A sum of squares for spinless fermions on a graph of six sites and six bonds

The c are fermion operators, and n = c†c. There are N particles. Enclose the lowest eigenvalue E₀ of
  (a) H = 2n₁n₂ + 2n₂n₃ + 3n₂n₄ + 3n₂n₅ + 2n₄n₆ + 2n₅n₆ − (c†₁c₂ + c†₂c₃ + c†₂c₄ + c†₂c₅ + 2c†₄c₆ + 2c†₅c₆ + h.c.); N = 2
  (b) H = −n₁n₂ − n₂n₃ − n₂n₄ − n₂n₅ + 2n₄n₆ + 2n₅n₆ − (3c†₁c₂ + 3c†₂c₃ + c†₂c₄ + c†₂c₅ + c†₄c₆ + c†₅c₆ + h.c.); N = 4

Bounds are rounded outwards (lower ones down, upper ones up). Unless stated otherwise, percentages come from the rounded numbers as printed.

(a) The aim is to write the energy as a constant plus squares A†A, whose means cannot be negative. H is unchanged by complex conjugation and the site permutations (1 3) and (4 5). Average the ground state over the group that these generate, and write ≃ between operators that then have equal means. Then H ≃ −4c†₁c₂ − 4c†₂c₄ − 8c†₄c₆ + 4n₁n₂ + 6n₂n₄ + 4n₄n₆. Take
  A₁ = c†₅c₂ + c†₆c₄ − 3n₅n₆
    A₁†A₁ = n₂ + n₄ − n₂n₅ − n₄n₆ + 9n₅n₆ − (3n₅c†₄c₆ + 3n₆c†₂c₅ + c†₂c†₆c₅c₄ + h.c.) ≃ n₂ + n₄ − n₂n₄ + 8n₄n₆ − 6n₄c†₅c₆ − 6n₆c†₂c₄
  A₂ = 9 − 9n₅ − 6n₆ − 8c†₂c₅ − 4c†₄c₆ (a G condition, as squares of one-body operators are called)
    A₂†A₂ = 81 − 17n₅ − 56n₆ − 64n₂n₅ − 16n₄n₆ + 108n₅n₆ − (72c†₂c₅ + 36c†₄c₆ − 36n₅c†₄c₆ − 48n₆c†₂c₅ + 32c†₂c†₆c₅c₄ + h.c.) ≃ 81 − 17n₄ − 56n₆ − 144c†₂c₄ − 72c†₄c₆ − 64n₂n₄ + 92n₄n₆ + 72n₄c†₅c₆ + 96n₆c†₂c₄
  A₃ = 5 − 8n₂ − 3n₅ + 4c†₂c₃ − 4c†₃c₂ − 2c†₄c₆ − 2c†₆c₅ (a G condition)
    A₃†A₃ = 25 + 16n₃ − 17n₅ + 4n₆ − 32n₂n₃ + 48n₂n₅ − 4n₄n₆ − 4n₅n₆ − (32c†₂c₃ + 10c†₄c₆ + 10c†₅c₆ − 16n₂c†₄c₆ − 16n₂c†₅c₆ − 6n₅c†₄c₆ − 8c†₂c†₄c₆c₃ + 8c†₂c†₅c₆c₃ + 8c†₂c†₆c₄c₃ − 8c†₂c†₆c₅c₃ + h.c.) ≃ 25 + 16n₁ − 17n₄ + 4n₆ − 64c†₁c₂ − 40c†₄c₆ − 32n₁n₂ + 48n₂n₄ − 8n₄n₆ + 64n₂c†₄c₆ + 12n₄c†₅c₆
  A₄ = n₄ − c†₄c₆ + n₂n₄
    A₄†A₄ = n₄ + n₆ + 3n₂n₄ − n₄n₆ − (c†₄c₆ + n₂c†₄c₆ + h.c.) ≃ n₄ + n₆ − 2c†₄c₆ + 3n₂n₄ − n₄n₆ − 2n₂c†₄c₆
  (Σn − 2) ≃ −2 + 2n₁ + n₂ + 2n₄ + n₆, whose mean is 0
Let W = 16A₁†A₁ + A₂†A₂ + 2A₃†A₃ + 64A₄†A₄ − 16(Σn − 2), and compare it with the energy term by term:
operator | coefficient in W | in 36H
c†₁c₂ | 2·(−64) = −128 | −144
c†₂c₄ | −144 | −144
c†₄c₆ | −72 + 2·(−40) + 64·(−2) = −280 | −288
n₁n₂ | 2·(−32) = −64 | 144
n₂n₄ | 16·(−1) − 64 + 2·48 + 64·3 = 208 | 216
n₄n₆ | 16·8 + 92 + 2·(−8) + 64·(−1) = 140 | 144
n₂ | 16 − 16 = 0 | 0
n₆c†₂c₄ | 16·(−6) + 96 = 0 | 0
n₄ | 16 − 17 + 2·(−17) + 64 − 16·2 = −3 | 0
n₄c†₅c₆ | 16·(−6) + 72 + 2·12 = 0 | 0
n₆ | −56 + 2·4 + 64 − 16 = 0 | 0
n₂c†₄c₆ | 2·64 + 64·(−2) = 0 | 0
n₁ | 2·16 − 16·2 = 0 | 0
1 | 81 + 2·25 − 16·(−2) = 163 | 0
So 36H ≃ W − 163 + 3n₄ − 16c†₁c₂ − 8c†₄c₆ + 208n₁n₂ + 8n₂n₄ + 4n₄n₆. As ⟨W⟩ ≥ 0 and products of n's have means in [0, 1] and the other terms in [−½, ½], E₀ ≥ (−163 − 8 − 4)/36 = −175/36 ≥ −4.8612.

For an upper bound, take the state (unnormalized; a ket lists its sites' occupations, and its own creation operators stand in the order of those sites):
  |110000⟩ + 3|100100⟩ + 3|100010⟩ + 4|100001⟩ − |011000⟩ + 2|010100⟩ + 2|010010⟩ + 4|010001⟩ + 3|001100⟩ + 3|001010⟩ + 4|001001⟩ on sites 1, 2, 3, 4, 5 and 6, with ⟨c†₁c₂⟩ = ⟨c†₂c₃⟩ = 14/47, ⟨c†₂c₄⟩ = ⟨c†₂c₅⟩ = 3/47, ⟨c†₄c₆⟩ = ⟨c†₅c₆⟩ = 16/47, ⟨n₁n₂⟩ = ⟨n₂n₃⟩ = 1/94, ⟨n₂n₄⟩ = ⟨n₂n₅⟩ = 2/47, ⟨n₄n₆⟩ = ⟨n₅n₆⟩ = 0
This gives −4·(14/47) − 4·(3/47) − 8·(16/47) = −196/47 from the hopping and 4·(1/94) + 6·(2/47) = 14/47 from the interaction. So ⟨H⟩ = −182/47 ≤ −3.8723.

Hence −4.8612 ≤ E₀ ≤ −3.8723, a gap of 24% of the energy that the trial state gains by hopping (4.170). Numerically (uncertified) E₀ ≈ −3.9462, so the lower bound has 93% of the slack. Of the unrounded lower bound's slack in the ground state, in shares rounded to add up, the squares in turn hold 16%, 30%, 24%, 8%, and the leftover terms 22%.

(b) Average as before. Then H ≃ −12c†₁c₂ − 4c†₂c₄ − 4c†₄c₆ − 2n₁n₂ − 2n₂n₄ + 4n₄n₆. Take
  A₁ = c†₅ − 8n₂c†₅ − 2n₅c†₆ − n₆c†₅
    A₁†A₁ = 1 + 48n₂ + 3n₅ − n₆ − 48n₂n₅ + 16n₂n₆ − 3n₅n₆ − 16n₂n₅n₆ − (16n₂c†₅c₆ + h.c.) ≃ 1 + 48n₂ + 3n₄ − n₆ − 48n₂n₄ + 16n₂n₆ − 3n₄n₆ − 32n₂c†₄c₆ − 16n₂n₄n₆
  A₂ = 9c†₁ + 10c†₂ + 2n₂c†₁
    A₂†A₂ = 181 − 81n₁ − 60n₂ − 40n₁n₂ − (110c†₁c₂ + h.c.) ≃ 181 − 81n₁ − 60n₂ − 220c†₁c₂ − 40n₁n₂
  A₃ = n₂ − n₄ − 8n₆ + 5c†₄c₂ + 3c†₆c₄ + 2c†₆c₅ + n₄n₆
    A₃†A₃ = 26n₂ + 10n₄ + 4n₅ + 64n₆ − 27n₂n₄ − 16n₂n₆ − 10n₄n₆ − 4n₅n₆ + 2n₂n₄n₆ − (5c†₂c₄ − 6c†₄c₅ + 24c†₄c₆ + 16c†₅c₆ − 3n₂c†₄c₆ − 2n₂c†₅c₆ + 35n₆c†₂c₄ + 6n₆c†₄c₅ − 10c†₂c†₆c₅c₄ + h.c.) ≃ 26n₂ + 14n₄ + 64n₆ − 10c†₂c₄ + 12c†₄c₅ − 80c†₄c₆ − 27n₂n₄ − 16n₂n₆ − 14n₄n₆ + 10n₂c†₄c₆ − 70n₆c†₂c₄ − 12n₆c†₄c₅ + 2n₂n₄n₆
  A₄ = 7c†₂c†₆ + 19c†₄c†₆ + c†₅c†₆ (a Q condition, as squares of pairs c†c† are called)
    A₄†A₄ = 411 − 49n₂ − 361n₄ − n₅ − 411n₆ + 49n₂n₆ + 361n₄n₆ + n₅n₆ − (133c†₂c₄ + 7c†₂c₅ + 19c†₄c₅ − 133n₆c†₂c₄ − 7n₆c†₂c₅ − 19n₆c†₄c₅ + h.c.) ≃ 411 − 49n₂ − 362n₄ − 411n₆ − 280c†₂c₄ − 38c†₄c₅ + 49n₂n₆ + 362n₄n₆ + 280n₆c†₂c₄ + 38n₆c†₄c₅
  (Σn − 4) ≃ −4 + 2n₁ + n₂ + 2n₄ + n₆, whose mean is 0
Let W = A₁†A₁ + 4A₂†A₂ + 4A₃†A₃ + A₄†A₄ + 162(Σn − 4):
operator | in W | in 80H
c†₁c₂ | 4·(−220) = −880 | −960
c†₂c₄ | 4·(−10) − 280 = −320 | −320
c†₄c₆ | 4·(−80) = −320 | −320
n₁n₂ | 4·(−40) = −160 | −160
n₂n₄ | −48 + 4·(−27) = −156 | −160
n₄n₆ | −3 + 4·(−14) + 362 = 303 | 320
n₂ | 48 + 4·(−60) + 4·26 − 49 + 162 = 25 | 0
n₂n₆ | 16 + 4·(−16) + 49 = 1 | 0
n₂n₄n₆ | −16 + 4·2 = −8 | 0
n₂c†₄c₆ | −32 + 4·10 = 8 | 0
n₄ | 3 + 4·14 − 362 + 162·2 = 21 | 0
n₆ | −1 + 4·64 − 411 + 162 = 6 | 0
n₁ | 4·(−81) + 162·2 = 0 | 0
n₆c†₂c₄ | 4·(−70) + 280 = 0 | 0
c†₄c₅ | 4·12 − 38 = 10 | 0
n₆c†₄c₅ | 4·(−12) + 38 = −10 | 0
1 | 1 + 4·181 + 411 + 162·(−4) = 488 | 0
So 80H ≃ W − 488 − 25n₂ − 21n₄ − 6n₆ − 80c†₁c₂ − 10c†₄c₅ − 4n₂n₄ − n₂n₆ + 17n₄n₆ − 8n₂c†₄c₆ + 10n₆c†₄c₅ + 8n₂n₄n₆. Thus E₀ ≥ (−488 − 25 − 21 − 6 − 40 − 5 − 4 − 1 − 4 − 5)/80 = −7.4875.

For an upper bound, take the state:
  |111100⟩ − |111010⟩ + 4|110110⟩ + |110101⟩ − |110011⟩ + 4|101110⟩ + |101101⟩ − |101011⟩ + 4|011110⟩ + |011101⟩ − |011011⟩ on sites 1, 2, 3, 4, 5 and 6, with ⟨c†₁c₂⟩ = ⟨c†₂c₃⟩ = 9/28, ⟨c†₂c₄⟩ = ⟨c†₂c₅⟩ = 1/14, ⟨c†₄c₆⟩ = ⟨c†₅c₆⟩ = 3/14, ⟨n₁n₂⟩ = ⟨n₂n₃⟩ = 5/14, ⟨n₂n₄⟩ = ⟨n₂n₅⟩ = 5/8, ⟨n₄n₆⟩ = ⟨n₅n₆⟩ = 3/56
This gives −12·(9/28) − 4·(1/14) − 4·(3/14) = −5 from the hopping and −2·(5/14) − 2·(5/8) + 4·(3/56) = −7/4 from the interaction. So ⟨H⟩ = −27/4 = −6.75.

Hence −7.4875 ≤ E₀ ≤ −6.75, a gap of 15% of the energy that the trial state gains by hopping (5). Numerically E₀ ≈ −6.7867, so the lower bound has 95% of the slack. The squares hold 4%, 2%, 9%, 1%, and the leftover terms 84%.